4 to 30 fermions held together by a Gaussian well in two dimensions

N identical fermions move in the two-dimensional continuum at zero total momentum, with H = Σpᵢ²/2m + Σv(rᵢⱼ) over all pairs and v(r) = −20 exp(−r²). Units are ħ = m = 1. They have two spin states. Bound the bottom E of the spectrum when these hold 2 + 2, 4 + 4, 7 + 7 or 15 + 15 particles.

Bounds are rounded outwards (lower ones down, upper ones up), with each boson energy in the summary rounded up. Gaps come from the printed numbers.

Pairs. At zero total momentum H is the sum over pairs of ap² + v with a = 2/N (Hall–Post), so an even pair is above that operator's lowest even level, and an odd pair above its lowest odd one (0 if there is none). Even pairs outnumber odd ones by at most Σ(column − row) over the Young diagram whose columns are the spin populations.
Stars. H is also half the sum, over each choice of a central particle, of the others moving independently around it in ap² + v with a = 1/(N − 1) (Lévy-Leblond). They must fill its levels by Pauli's rule. Let Fₙ be the sum of the lowest n states; labels such as 1p count the levels within a partial wave. A spin state with n particles then contributes [(N − n)Fₙ + nFₙ₋₁]/2.
Upper bounds come from determinants of oscillator orbitals, the lowest being exp(−r²/2s), filled in the order x, y, xx, xy, …. With Q quanta, their internal kinetic energy is (Q + (N − 1))/2s, and their potential energy is a sum of Talmi integrals Iₖ, the means of v in the densities r²ᵏ exp(−r²/2s). As v is concave in r², any tangent α + λr² lies above it, and that solvable problem bounds E from the same side (envelope theory).

N = 2 + 2. At a = 1/2 the even and odd levels are at least −14.19 and −8.94. The diagram gives 0, so at least 3 of the 6 pairs are odd, and E ≥ 3 × (−14.19) + 3 × (−8.94) ≥ −69.39. At a = 1/3 the lowest states are at or above −15.18 (1s) and −10.72 (1p ×2), so E ≥ 2 F₂ + 2 F₁ = 2 × (−25.90) + 2 × (−15.18) ≥ −82.16. The determinant has Q = 2 and ⟨H⟩ = 2.5/s + (11/4)I₀ + (5/2)I₁ + (3/4)I₂. At s = 0.104, I₀, I₁, … ≈ −16.556, −13.706, −11.346, so ⟨H⟩ ≈ 24.04 − 88.30 and E ≤ −64.26. The tangent at r = 0.554 has α ≈ −19.23 and λ ≈ 14.71, so E ≤ 6α + 5√(8λ) ≤ −61.13.

N = 4 + 4. At a = 1/4 the even and odd levels are at least −15.79 and −11.84. The diagram gives −8, so at least 18 of the 28 pairs are odd, and E ≥ 10 × (−15.79) + 18 × (−11.84) ≥ −371.1. At a = 1/7 the lowest states are at or above −16.77 (1s), −13.68 (1p ×2) and −10.91 (2s), so E ≥ 4 F₄ + 4 F₃ = 4 × (−55.04) + 4 × (−44.13) ≥ −396.7. The determinant has Q = 8 and ⟨H⟩ = 7.5/s + (489/64)I₀ + (255/16)I₁ − (37/32)I₂ + (63/16)I₃ + (105/64)I₄. At s = 0.0712, I₀, I₁, … ≈ −17.507, −15.325, −13.415, −11.742, −10.279, so ⟨H⟩ ≈ 105.34 − 425.59 and E ≤ −320.2. The tangent at r = 0.525 has α ≈ −19.366 and λ ≈ 15.182, so E ≤ 28α + 15√(16λ) ≤ −308.4.

N = 7 + 7. At a = 1/7 the even and odd levels are at least −16.77 and −13.68. The diagram gives −35, so at least 63 of the 91 pairs are odd, and E ≥ 28 × (−16.77) + 63 × (−13.68) ≥ −1332. At a = 1/13 the lowest states are at or above −17.60 (1s), −15.28 (1p ×2), −13.12 (2s), −13.04 (1d ×2) and −11.04 (2p ×2), so E ≥ 7 F₇ + 7 F₆ = 7 × (−98.40) + 7 × (−87.36) ≥ −1301. The determinant has Q = 22 and ⟨H⟩ = 17.5/s + ⟨V⟩. At s = 0.0531, ⟨H⟩ ≈ 330 − 1405 and E ≤ −1075. The tangent at r = 0.509 has α ≈ −19.43 and λ ≈ 15.44, so E ≤ 91α + 35√(28λ) ≤ −1040.

N = 15 + 15. At a = 1/15 the even and odd levels are at least −17.76 and −15.59. The diagram gives −195, so at least 315 of the 435 pairs are odd, and E ≥ 120 × (−17.76) + 315 × (−15.59) ≥ −7043. At a = 1/29 the lowest states are at or above −18.38 (1s), −16.79 (1p ×2), −15.27 (2s), −15.23 (1d ×2), −13.79 (2p ×2), −13.72 (1f ×2), −12.38 (3s), −12.34 (2d ×2) and −12.24 (1g ×2), so E ≥ 15 F₁₅ + 15 F₁₄ = 15 × (−214.25) + 15 × (−202.01) ≥ −6244. The determinant has Q = 80 and ⟨H⟩ = 54.5/s + ⟨V⟩. At s = 0.0358, ⟨H⟩ ≈ 1522.35 − 6807.26 and E ≤ −5284. The tangent at r = 0.495 has α ≈ −19.489 and λ ≈ 15.654, so E ≤ 435α + 109√(60λ) ≤ −5137.

Summary. The first bound puts every pair in the even level. The gap is between the best lower bound and the upper one, relative to the size of the lower bound.
N | no Pauli rule | parity | stars | upper bound | gap
2 + 2 | −85.14 | −69.39 | −82.16 | −64.26 | 7.4% (parity)
4 + 4 | −442.2 | −371.1 | −396.7 | −320.2 | 14% (parity)
7 + 7 | −1527 | −1332 | −1301 | −1075 | 17% (stars)
15 + 15 | −7726 | −7043 | −6244 | −5284 | 15% (stars)
Subtracting the energy of a Gaussian state of as many bosons proves that antisymmetry costs at least −69.39 + 85.05 = 15.66 for N = 4, −371.1 + 441.7 = 70.6 for N = 8, −1301 + 1525 = 224 for N = 14 and −6244 + 7724 = 1480 for N = 30.